The best constant in an uncertainty relation for ⟨r⁵⟩

(a) For a particle in five dimensions and ħ = 1, let K be the infimum of ⟨p²⟩⟨r⁵⟩^(2/5). Enclose K, and compare it with Heisenberg's 25/4 for ⟨p²⟩⟨r²⟩.
(b) For a particle in five dimensions and ħ = 1, let K be the infimum of ⟨p²⟩⟨r⁵⟩^(2/5) over states with angular momentum ℓ = 1. Enclose K, and compare it with Heisenberg's 49/4 for ⟨p²⟩⟨r²⟩.
(c) For a particle in five dimensions and ħ = 1, let K be the infimum of ⟨p²⟩⟨r⁵⟩^(2/5) over states with angular momentum ℓ = 2. Enclose K, and compare it with Heisenberg's 81/4 for ⟨p²⟩⟨r²⟩.

Bounds are rounded outwards (lower ones down, upper ones up). Gaps and percentages come from the rounded numbers as printed.

(a) Dilating a state turns ⟨p²⟩ + ⟨r⁵⟩ into ⟨p²⟩/s² + s⁵⟨r⁵⟩. Minimizing over dilations shows that for H = p² + V, with V = r⁵, the lowest energy E₀ satisfies K = (5·2^(2/5)·7^(3/5)/49)E₀^(7/5). The ground state has no node, so work among radial states. Here ∇²ψ = ψ″ + 4ψ′/r, with weight r⁴.

For real W(r), integrating ‖ψ′ + Wψ‖² by parts gives H = A†A + U, with A = d/dr + W and U = V + div W − W², where div W = W′ + 4W/r (it is enough to treat ψ that vanish near r = 0). As A†A ≥ 0, E₀ ≥ inf U, and a number lies under U if the difference can be written with no negative term.

With W = ar, U = r⁵ − a²r² + 5a, and inf U is largest near a = 1.92. For W = 2r,
  div W = 10 and W² = 4r²
  U = r⁵ − 4r² + 10
  U − 33/5 = r⁵ − 4r² + 17/5 = r(r − 7/6)²(r² + 7r/3 + 49/12) + (127/54)(r − 6/5)² + 187r/2160 + 1/75 ≥ 0
so E₀ ≥ 33/5 = 6.6. Hence K ≥ (5·2^(2/5)·7^(3/5)/49)(33/5)^(7/5) > 6.07.

Upper bound. The mean energy of any trial state is at least E₀. The state ψ = e^(−a²r²/2) has ⟨rⁿ⁺²⟩/⟨rⁿ⟩ = (n + 5)/(2a²) and ⟨r⟩ = 8/(3√π·a), and kinetic energy 5a²/2. So ⟨H⟩ = 5a²/2 + 32/(√π·a⁵), which has a minimum near a = 1.51, and a = 3/2 gives E₀ ≤ 45/8 + 1024/(243√π) < 8.003. The same formula turns that into K ≤ (5·2^(2/5)·7^(3/5)/49)(8.003)^(7/5) < 7.96.

Power means grow with the power, so Heisenberg's relation gives K ≥ 25/4 = 6.25, which beats completing the square here.

So 6.25 ≤ K ≤ 7.96, a gap of 22% of K itself. Numerically (uncertified) K ≈ 7.743. On the same scale the lower bounds 6.07 and 6.25 miss it by 22% and 19%, and the upper by 2.8%.

(b) Minimizing over dilations shows that for H = p² + V, with V = r⁵, the lowest energy E₀ with angular momentum ℓ = 1 satisfies K = (5·2^(2/5)·7^(3/5)/49)E₀^(7/5). Writing ψ = rYf(r), with Y a spherical harmonic, makes f a radial function in 7 dimensions, with ∇²f = f″ + 6f′/r and weight r⁶.

For real W(r), integrating ‖f′ + Wf‖² by parts gives H = A†A + U, with A = d/dr + W and U = V + div W − W², where div W = W′ + 6W/r (it is enough to treat f that vanish near r = 0).

With W = ar, U = r⁵ − a²r² + 7a, and inf U is largest near a = 2.22. For W = 7r/3,
  div W = 49/3 and W² = 49r²/9
  U = r⁵ − 49r²/9 + 49/3
  U − 43/4 = r⁵ − 49r²/9 + 67/12 = (r − 4/3)²(r³ + 8r²/3 + 16r/3 + 1/27) + 4(r − 95/81)² + 401/26244 ≥ 0
so E₀ ≥ 43/4 = 10.75. Hence K ≥ (5·2^(2/5)·7^(3/5)/49)(43/4)^(7/5) > 12.02.

Upper bound. The state f = e^(−a²r²/2) has ⟨rⁿ⁺²⟩/⟨rⁿ⟩ = (n + 7)/(2a²) and ⟨r⟩ = 16/(5√π·a), and kinetic energy 7a²/2. So ⟨H⟩ = 7a²/2 + 64/(√π·a⁵), which has a minimum near a = 1.59, and a = 8/5 gives E₀ ≤ 224/25 + 3125/(512√π) < 12.404. The same formula turns that into K ≤ (5·2^(2/5)·7^(3/5)/49)(12.404)^(7/5) < 14.70.

Power means grow with the power, so Heisenberg's relation gives K ≥ 49/4 = 12.25, which beats completing the square here.

So 12.25 ≤ K ≤ 14.70, a gap of 17% of K itself. Numerically (uncertified) K ≈ 14.382. On the same scale the lower bounds 12.02 and 12.25 miss it by 16% and 15%, and the upper by 2.2%.

(c) Minimizing over dilations shows that for H = p² + V, with V = r⁵, the lowest energy E₀ with angular momentum ℓ = 2 satisfies K = (5·2^(2/5)·7^(3/5)/49)E₀^(7/5). Writing ψ = r²Yf(r), with Y a spherical harmonic, makes f a radial function in 9 dimensions, with ∇²f = f″ + 8f′/r and weight r⁸.

For real W(r), integrating ‖f′ + Wf‖² by parts gives H = A†A + U, with A = d/dr + W and U = V + div W − W², where div W = W′ + 8W/r (it is enough to treat f that vanish near r = 0).

With W = ar, U = r⁵ − a²r² + 9a, and inf U is largest near a = 2.48. For W = 5r/2,
  div W = 45/2 and W² = 25r²/4
  U = r⁵ − 25r²/4 + 45/2
  U − 31/2 = r⁵ − 25r²/4 + 7 = (r − 4/3)²(r³ + 8r²/3 + 16r/3 + 17/12) + (49/27)(r − 11/7)² ≥ 0
so E₀ ≥ 31/2 = 15.5. Hence K ≥ (5·2^(2/5)·7^(3/5)/49)(31/2)^(7/5) > 20.07.

Upper bound. The state f = e^(−a²r²/2) has ⟨rⁿ⁺²⟩/⟨rⁿ⟩ = (n + 9)/(2a²) and ⟨r⟩ = 128/(35√π·a), and kinetic energy 9a²/2. So ⟨H⟩ = 9a²/2 + 768/(7√π·a⁵), which has a minimum near a = 1.66, and a = 5/3 gives E₀ ≤ 25/2 + 186624/(21875√π) < 17.314. The same formula turns that into K ≤ (5·2^(2/5)·7^(3/5)/49)(17.314)^(7/5) < 23.45.

Power means grow with the power, so Heisenberg's relation gives K ≥ 81/4 = 20.25, which beats completing the square here.

So 20.25 ≤ K ≤ 23.45, a gap of 14% of K itself. Numerically (uncertified) K ≈ 23.025. On the same scale the lower bounds 20.07 and 20.25 miss it by 13% and 12%, and the upper by 1.8%.